Free energy of the repulsive lattice gas on the triakis triangular lattice with two types of bond

The infinite triakis triangular lattice has sites A, B and C in each cell (x,y). With a bare letter meaning cell 0, the bonds of type 1 are the translates of A–B, A–B(−1,0), A–B(0,−1), B–C, B–C(−1,0) and B–C(0,−1); those of type 2 are the translates of B–B(1,0), B–B(0,1) and B–B(1,−1). Each site holds n = 0 or 1 particles. The Boltzmann weight has a factor (1/8)^(nᵢnⱼ) for each bond of type 1, (1/5)^(nᵢnⱼ) for each bond of type 2 and 2^nᵢ for each site. Z sums these weights on a box of N sites with free boundaries. Bound p = lim (ln Z)/N, which is −βf per site.

Bounds are rounded outwards (lower ones down, upper ones up). Gaps and percentages come from the printed numbers.

Give the states 0, 1 independent probabilities (1/3, 2/3) on A and C; (1, 0) on B. By Gibbs–Bogoliubov, p is at least any state's entropy plus its mean log weight, here 0.42434 + (4/9) ln 2, so p ≥ 0.7324.

Order the sites by y, then x, then letter, and write the weight as a product of one factor W per site, which depends on that site and on a few earlier ones, its shield. Summing over the last site turns its W into a number R(shield), and so on backwards, so each site multiplies Z by between min R and max R. Moving a positive factor from some sites in one W to their translates in another leaves p unchanged, and can make R more even. Each site is numbered 0, and its shield 1, 2, … is the first k of its list, but always includes those before the semicolon, with which it interacts.
A: B(−1,0), B(0,−1); B(1,−1), C(−1,0), C(0,−1), B(2,−1), C(1,−1), B(3,−1), B(−2,0), C(2,−1)
B: A, C(−1,0), B(−1,0), B(1,−1), C(0,−1), B(0,−1); B(2,−1), C(1,−1), B(3,−1), B(−2,0)
C: B; B(2,−1), B(1,−1), C(1,−1), B(3,−1), B(−1,0), C(2,−1), C(−1,0), B(4,−1), B(−2,0)

With nothing moved, only the sites that interact with site 0 matter.
A: W = (1/8)^(n₀n₁ + n₀n₂) · 2^n₀, so R(00) = 1 + 2 = 3, R(01) = R(10) = 1 + 1/4 = 5/4, R(11) = 1 + 1/32 = 33/32.
B: W = (1/8)^(n₀n₁ + n₀n₂ + n₀n₅) · (1/5)^(n₀n₃ + n₀n₄ + n₀n₆) · 2^n₀. The 64 sums run from R(111111) = 1 + 3×10⁻⁵ ≈ 1.000 to R(000000) = 1 + 2.000 = 3.000.
C: W = (1/8)^(n₀n₁) · 2^n₀, so R(0) = 1 + 2 = 3, R(1) = 1 + 1/4 = 5/4.
Hence, rounding outwards, 33/32 × 1.000 × 5/4 ≤ e^(3p) ≤ 3 × 3.000 × 3, and 0.084 ≤ p ≤ 1.099.

At k = 1, move factors from 1 of A to 0 of B; 2 of A to 0 of B; 3 of B to 0 of B; 1 of C to 0 of B and 1,2 of A to 0,4 of B.
A: W = (1/8)^(n₀n₁ + n₀n₂) · 2^n₀ · (12/5)^(n₁ + n₂) · (27/53)^(n₁n₂), so R(00) = R(01) = R(10) = 1 + 2.000 = 3.000, R(11) = 2.934 + 0.092 = 3.026.
B: W = (1/8)^(n₀n₁ + n₀n₂ + n₀n₅) · (1/5)^(n₀n₃ + n₀n₄ + n₀n₆) · 2^n₀ · (5/12)^(3n₀) · (10/11)^(n₀ − n₃) · (53/27)^(n₀n₄). The 64 sums run from R(110111) = 1 + 2×10⁻⁵ ≈ 1.000 to R(000000) = 1 + 0.132 = 1.132.
C: W = (1/8)^(n₀n₁) · 2^n₀ · (12/5)^n₁, and R = 1 + 2 = 3 always.
Hence, rounding outwards, 3.000 × 1.000 × 3 ≤ e^(3p) ≤ 3.027 × 1.132 × 3, and 0.732 ≤ p ≤ 0.777.

Next, arbitrary moved factors are optimized for each side separately, the lower one by a local search. The upper bound is then the Markov entropy decomposition, which replaces the entropy per site by that of a site given its shield. Gaps are relative to Δ = p + 0.4024, the gain over uniformly random states, which is 1.14 at the midpoint of the best bounds.
k | shield states | p ≥ | p ≤ | gap/Δ | time
1 | 70 | 0.733 | 0.747 | 1.2% | 0.5 s
2 | 72 | 0.733 | 0.747 | 1.2% | 0.4 s
3 | 80 | 0.733 | 0.747 | 1.2% | 0.3 s
4 | 96 | 0.7341 | 0.7390 | 0.43% | 0.4 s
6 | 192 | 0.735845 | 0.735862 | 0.0015% | 0.5 s
8 | 768 | 0.73585545 | 0.73585571 | 2.3×10⁻⁵% | 2 s
10 | 3,072 | 0.73585545 | 0.73585568 | 2.0×10⁻⁵% | 39 s

Adding C(−1,0) for A and C(1,−1) for C at k = 4 divides the gap by 2.9, while adding B(2,−1) for C at k = 2 doesn't change it to the digits shown. The Bethe approximation, 0.73601, lies 0.014% of Δ above the best upper bound. At k = 6, the upper bound is 1.099 with nothing moved, 0.7661 with one-site factors, 0.73800 with pairs, 0.735879 with triples and 0.735862 with four-site factors, as with all factors.

The local distribution that attains the k = 10 upper bound has, uncertified, ⟨nᵢnⱼ⟩ = 0.002 on type 1, ⟨nᵢnⱼ⟩ = 8×10⁻⁵ on type 2 and ⟨nᵢ⟩ = 0.438, against 0, 0 and 0.444 in the product state. With the weight 2^(nᵢ) changed to w^(nᵢ), the bounds on p are these.
w | product state ≥ | k = 6 ≥ | k = 6 ≤
5/4 | 0.540 | 0.54794 | 0.54806
3/2 | 0.610 | 0.616425 | 0.616483
5/3 | 0.653 | 0.658578 | 0.658617
2 | 0.732 | 0.735845 | 0.735862
5/2 | 0.835 | 0.8374766 | 0.8374808
3 | 0.924 | 0.92584125 | 0.92584171
5 | 1.194 | 1.19516402 | 1.19516488